Cutting a C₂₁H₁₅ anion with four hexagons into fragments: lower bounds in the extended Hubbard model

The neutral parent is C₂₁H₁₅, with the SMILES C=Cc1ccccc1-c1ccc2c3c(cccc13)C=C[CH]2. Its 21 carbons, numbered in that order, have one π orbital each, and the 24 bonds are 1–2–…–18, 19–20–21, 3–8, 9–18, 12–21, 13–18 and 14–19. The Hamiltonian is H = −t Σ hᵢⱼ + U Σ nᵢ↑nᵢ↓ + V Σ (nᵢ − 1)(nⱼ − 1), where hᵢⱼ = Σσ (c†ᵢσ cⱼσ + h.c.) hops along a bond. Here t = 1, U = 12 and V = 1 on the bonds, so energies are in units of t.

We bound E₀, the lowest energy of this finite lattice model with 22 π electrons, using interacting pieces of at most six atoms.

Bounds are rounded outwards (lower ones down, upper ones up, after a tiny safety margin that can shift even round values). Gaps and percentages come from the printed numbers.

From above, the best determinant found, which breaks spin symmetry with |n↑ − n↓| up to 0.98, gives 6.524 and a matrix-product state of bond dimension 300 gives E₀ ≤ 4.270, with a hopping energy of −12.7. For a lower bound, put xᵢ = nᵢ − 1 and qᵢ = xᵢ²/2. Since Σxᵢ = 1, the on-site terms equal 12Σqᵢ + 6, and any multiple μ(Σxᵢ − 1) can be subtracted. If H is cut into pieces, E₀ is at least the sum of their lowest eigenvalues, each taken over all electron numbers N and spins S (Anderson's bound).

Start with the bonds. Each term is shared equally among those of the 24 pieces that contain it. Here μ = 5.4, which leaves a constant of 11.4. Like pieces share a row.

piece | how many | N, S | energy ≥
−h₁₂ + 12q₁ + 6q₂ − 5.4x₁ − 2.7x₂ + x₁x₂ | 1 | 3, 1/2 | −0.5612
−h₂₃ + 6q₂ + 4q₃ − 2.7x₂ − 1.8x₃ + x₂x₃ | 9 | 2, 0 | −0.8535
−h₃₈ + 4(q₃ + q₈) − 1.8(x₃ + x₈) + x₃x₈ | 6 | 2, 0 | −1.0001
−h₄₅ + 6(q₄ + q₅) − 2.7(x₄ + x₅) + x₄x₅ | 8 | 2, 0 | −0.7016

So E₀ ≥ 11.4 − 0.5612 − 9×0.8535 − 6×1.0001 − 8×0.7016 = −8.4561. The pieces' ground states disagree: ⟨q₂⟩ is 0.079 in {2, 3} but 0.287 in {1, 2} (the trial state has 0.026). Moving a little of a term to the piece where it contributes the higher energy raises the sum.

The next table tunes the shares, then adds a free-electron piece that spans the whole graph (its minimum is −Σ|one-electron levels|), and then lets overlapping pieces trade terms Sᵢ·Sⱼ, xᵢxⱼ and longer hops that cancel in the sum. Each entry has its own tuned μ. A piece that lies inside a larger one is dropped. A linking piece is a bond that those rings miss, with its neighbours if that makes at most six.

pieces | how many | atoms in each | equal | tuned | free piece | trades | gap/hopping energy | seconds
bonds | 24 | 2 | −8.46 | −8.33 | −6.77 | −6.77 | 87% | 7.2
stars (an atom and its neighbours) | 20 | 3–4 | −0.01 | 1.47 | 1.47 | 1.53 | 22% | 13
connected triples | 34 | 3 | −1.39 | −0.19 | −0.19 | −0.15 | 35% | 22
hexagons with linking pieces | 6 | 5–6 | 2.10 | 2.76 | 2.76 | 2.84 | 11% | 41
connected sets of four | 57 | 4 | −0.96 | 1.87 | 1.87 | 2.02 | 18% | 290
bonds with all their neighbours | 23 | 4–6 | 0.55 | 2.36 | 2.36 | 2.51 | 14% | 140

For the hexagons with linking pieces, the three steps remove 30%, 0% and 4% of the equal shares' gap.

Here is a whole certificate on the hexagons with linking pieces, with the shares from the column “tuned” rounded. Here μ = 4.2, which leaves a constant of 10.2. A piece's slack is its mean in the trial state less its bound.

piece | copies | N, S | energy ≥ | slack
−(h₁₂ + h₂₃) − 0.4(h₃₄ + h₃₈) + 12(q₁ + q₂) + 7q₃ + 2.6q₄ + 1.1q₈ − 4.2(x₁ + x₂) − 2.4x₃ − x₄ − 0.4x₈ + x₁x₂ + x₂x₃ + 0.8x₃x₄ − 0.2x₃x₈ | 1 | 6, 0 | −0.862 | 0.160
−0.6(h₃₄ + h₇₈) − 0.3h₃₈ − (h₄₅ + h₅₆ + h₆₇) + 3.8q₃ + 9.4q₄ + 12(q₅ + q₆) + 9.6q₇ + 3.6q₈ − 1.4(x₃ + x₈) − 3.2x₄ − 4.2(x₅ + x₆) − 3.3x₇ + 0.2(x₃x₄ + x₇x₈) + 1.2x₃x₈ + x₄x₅ + x₅x₆ + x₆x₇ | 1 | 6, 0 | −1.272 | 0.118
−0.3h₃₈ − 0.4h₇₈ − h₈₉ − 0.5h₉,₁₀ − 0.7h₉,₁₈ + 1.2q₃ + 2.4q₇ + 7.3q₈ + 8.7q₉ + 2.5q₁₀ + 2.3q₁₈ − 0.4x₃ − 0.9x₇ − 2.4x₈ − 2.9x₉ − x₁₀ − 0.7x₁₈ + 0.8x₇x₈ + x₈x₉ + 0.6x₉x₁₀ | 1 | 6, 0 | −0.982 | 0.321
−0.5(h₉,₁₀ + h₁₂,₁₃) − 0.3(h₉,₁₈ + h₁₃,₁₈) − (h₁₀,₁₁ + h₁₁,₁₂) + 3.3(q₉ + q₁₈) + 9.5q₁₀ + 12q₁₁ + 5.9q₁₂ + 3.4q₁₃ − 1.3x₉ − 3.2x₁₀ − 4.2x₁₁ − 2x₁₂ − 1.2(x₁₃ + x₁₈) + 0.4x₉x₁₀ + x₉x₁₈ + x₁₀x₁₁ + x₁₁x₁₂ + 0.2x₁₂x₁₃ + 0.5x₁₃x₁₈ | 1 | 6, 0 | −1.142 | 0.294
−0.5h₁₂,₁₃ − (h₁₂,₂₁ + h₁₄,₁₉ + h₁₉,₂₀ + h₂₀,₂₁) − 0.4h₁₃,₁₄ + 6.1q₁₂ + 3.7q₁₃ + 5.9q₁₄ + 12(q₁₉ + q₂₀ + q₂₁) − 2.2x₁₂ − 1.3x₁₃ − 2.1x₁₄ − 4.2(x₁₉ + x₂₀ + x₂₁) + 0.8x₁₂x₁₃ + x₁₂x₂₁ + x₁₄x₁₉ + x₁₉x₂₀ + x₂₀x₂₁ + 0.5x₁₃x₁₄ | 1 | 6, 0 | −1.537 | 0.325
−0.6h₁₃,₁₄ − 0.7h₁₃,₁₈ − (h₁₄,₁₅ + h₁₅,₁₆ + h₁₆,₁₇ + h₁₇,₁₈) + 4.9q₁₃ + 6.1q₁₄ + 12(q₁₅ + q₁₆ + q₁₇) + 6.4q₁₈ − 1.7x₁₃ − 2.1x₁₄ − 4.2(x₁₅ + x₁₆ + x₁₇) − 2.3x₁₈ + 0.5(x₁₃x₁₄ + x₁₃x₁₈) + x₁₄x₁₅ + x₁₅x₁₆ + x₁₆x₁₇ + x₁₇x₁₈ | 1 | 7, 1/2 | −1.686 | 0.332

So E₀ ≥ 10.2 − 0.862 − 1.272 − 0.982 − 1.142 − 1.537 − 1.686 = 2.719. The slacks add up to 1.550, which is this certificate's gap up to rounding, and 21% of that lies in the piece on {13, 14, 15, 16, 17, 18}. The best entry in the table of all the cuts gives 2.84 ≤ E₀ ≤ 4.270.